The magnetization curve of the spin-1 XXZ bond-alternating chain with single-ion anisotropy

Each cell n ∈ ℤ has spins aₙ and bₙ of length 1 (ħ = 1), and

H = H₀ − h Sᶻ_total, with H₀ = Σₙ [aˣₙbˣₙ + aʸₙbʸₙ + 2 aᶻₙbᶻₙ + 1.5 (bˣₙaˣₙ₊₁ + bʸₙaʸₙ₊₁) + 3 bᶻₙaᶻₙ₊₁ − 0.5 [(aᶻₙ)² + (bᶻₙ)²]].

Bound M, the ground state's Sᶻ per cell, for h ≥ 0.

Bounds on energies, M and h are rounded outwards (lower ones down, upper ones up). Widths come from the printed bounds.

Let e(h) be the ground-state energy per cell. At h = 3.6, the translates of

K = aˣ₂bˣ₂ + aʸ₂bʸ₂ + 2 aᶻ₂bᶻ₂ + 0.75 (bˣ₁aˣ₂ + bʸ₁aʸ₂) + 0.75 (bˣ₂aˣ₃ + bʸ₂aʸ₃) + 1.5 bᶻ₁aᶻ₂ + 1.5 bᶻ₂aᶻ₃ − 0.25 (aᶻ₂)² − 0.25 (aᶻ₃)² − 0.25 (bᶻ₁)² − 0.25 (bᶻ₂)² − 2.25 aᶻ₂ − 1.35 aᶻ₃ − 1.25 bᶻ₁ − 2.35 bᶻ₂

add up to H. The lowest sectors of K begin at −6.542 for total Sᶻ = 0 (19 states), −6.486 for 1 (16), −6.58602 for 2 (10) and −5.401 for 3 (4). So e(3.6) ≥ −6.587.

Below, L ≤ e comes in the same way from clusters of up to six spins, with the best added operator that cancels between translates. These are separate certificates, which are not printed, and L(3.6) = −6.4111 improves on the bound from K. A matrix-product state with ⟨H₀⟩ ≤ ε and magnetization m (both rounded safely) gives e ≤ U = ε − hm, rounded up. Reversing all spins shows that M ≥ 0 for h > 0. A ground state at h is a trial state at h′, so (h′ − h)M ≤ U(h) − L(h′), and the best h′ on each side gives the last column. A cluster certificate proves M = 2 for h > 7.001.

h | ε | m | U | L | proved M
0 | −6.4036 | 0 | −6.4036 | −6.4111 | within ±0.0021
0.6 | −6.4036 | 0 | −6.4036 | −6.4111 | 0 to 0.0025
1.2 | −6.4036 | 0 | −6.4036 | −6.4111 | 0 to 0.0032
1.8 | −6.4036 | 0 | −6.4036 | −6.4111 | 0 to 0.0042
2.4 | −6.4036 | 0 | −6.4036 | −6.4111 | 0 to 0.0063
3 | −6.4036 | 0 | −6.4036 | −6.4111 | 0 to 0.013
3.6 | −6.4036 | 0 | −6.4036 | −6.4111 | 0 to 0.25
4.2 | −3.9606 | 0.6031 | −6.4936 | −6.55 | 0.13 to 0.86
4.8 | −2.5316 | 0.9218 | −6.9562 | −7.009 | 0.67 to 1.13
5.4 | −1.1789 | 1.1868 | −7.5876 | −7.634 | 0.96 to 1.40
6 | 0.1772 | 1.4253 | −8.3746 | −8.423 | 1.23 to 1.60
6.6 | 1.5838 | 1.6482 | −9.2943 | −9.334 | 1.45 to 1.85
7.2 | 4 | 2 | −10.4 | −10.4 | 2

The trial energy −6.4036 exceeds L(3.6) by at most 0.0075, so M ≤ 0.0075/(3.6 − h) below 3.6. For 0 < h ≤ 2.7, this keeps M within 0 to 0.0084. The trial state at h = 0 has, averaged over n, ⟨aˣₙbˣₙ + aʸₙbʸₙ⟩ = −0.240, ⟨aᶻₙbᶻₙ⟩ = −0.909, ⟨bˣₙaˣₙ₊₁ + bʸₙaʸₙ₊₁⟩ = −0.394, ⟨bᶻₙaᶻₙ₊₁⟩ = −0.935, ⟨(aᶻₙ)²⟩ = 0.950 and ⟨(bᶻₙ)²⟩ = 0.950.

At h = 1.8, the rows 0 and 3.6 give (−6.4111 + 6.4036)/1.8 ≤ M ≤ (−6.4036 + 6.4111)/1.8. That interval depends on the cluster (a run of sites in the order a₁, b₁, a₂, …) as follows.

best of up to three clusters of each length, by the sum of both L | L(0) | L(3.6) | M(1.8) | width, as a part of saturation | time
a₁b₁a₂ | −6.57 | −6.981 | 0 to 0.33 | 17% | 0.1 s
a₁…b₂ | −6.471 | −6.484 | 0 to 0.045 | 2.3% | 0.2 s
a₁…a₃ | −6.415 | −6.419 | 0 to 0.0086 | 0.43% | 0.5 s
first table (up to 6 spins) | −6.4111 | −6.4111 | 0 to 0.0042 | 0.21% | 2 s

The rounded table can't prove an exactly flat plateau, but it limits how wide one can be. A state of magnetization M has ⟨H₀⟩ ≥ L + hM for every row of the first table. To be a ground state it must lie at or below every trial energy, which is possible only between the fields listed here for chosen values of M.

M | ⟨H₀⟩ ≥ | lowest h | highest h
0 | −6.4111 | 0 | (−3.9606 + 6.4111)/0.6031 ≤ 4.07
1 | −2.209 | (−2.209 + 3.9606)/(1 − 0.6031) ≥ 4.41 | (−1.1789 + 2.209)/(1.1868 − 1) ≤ 5.52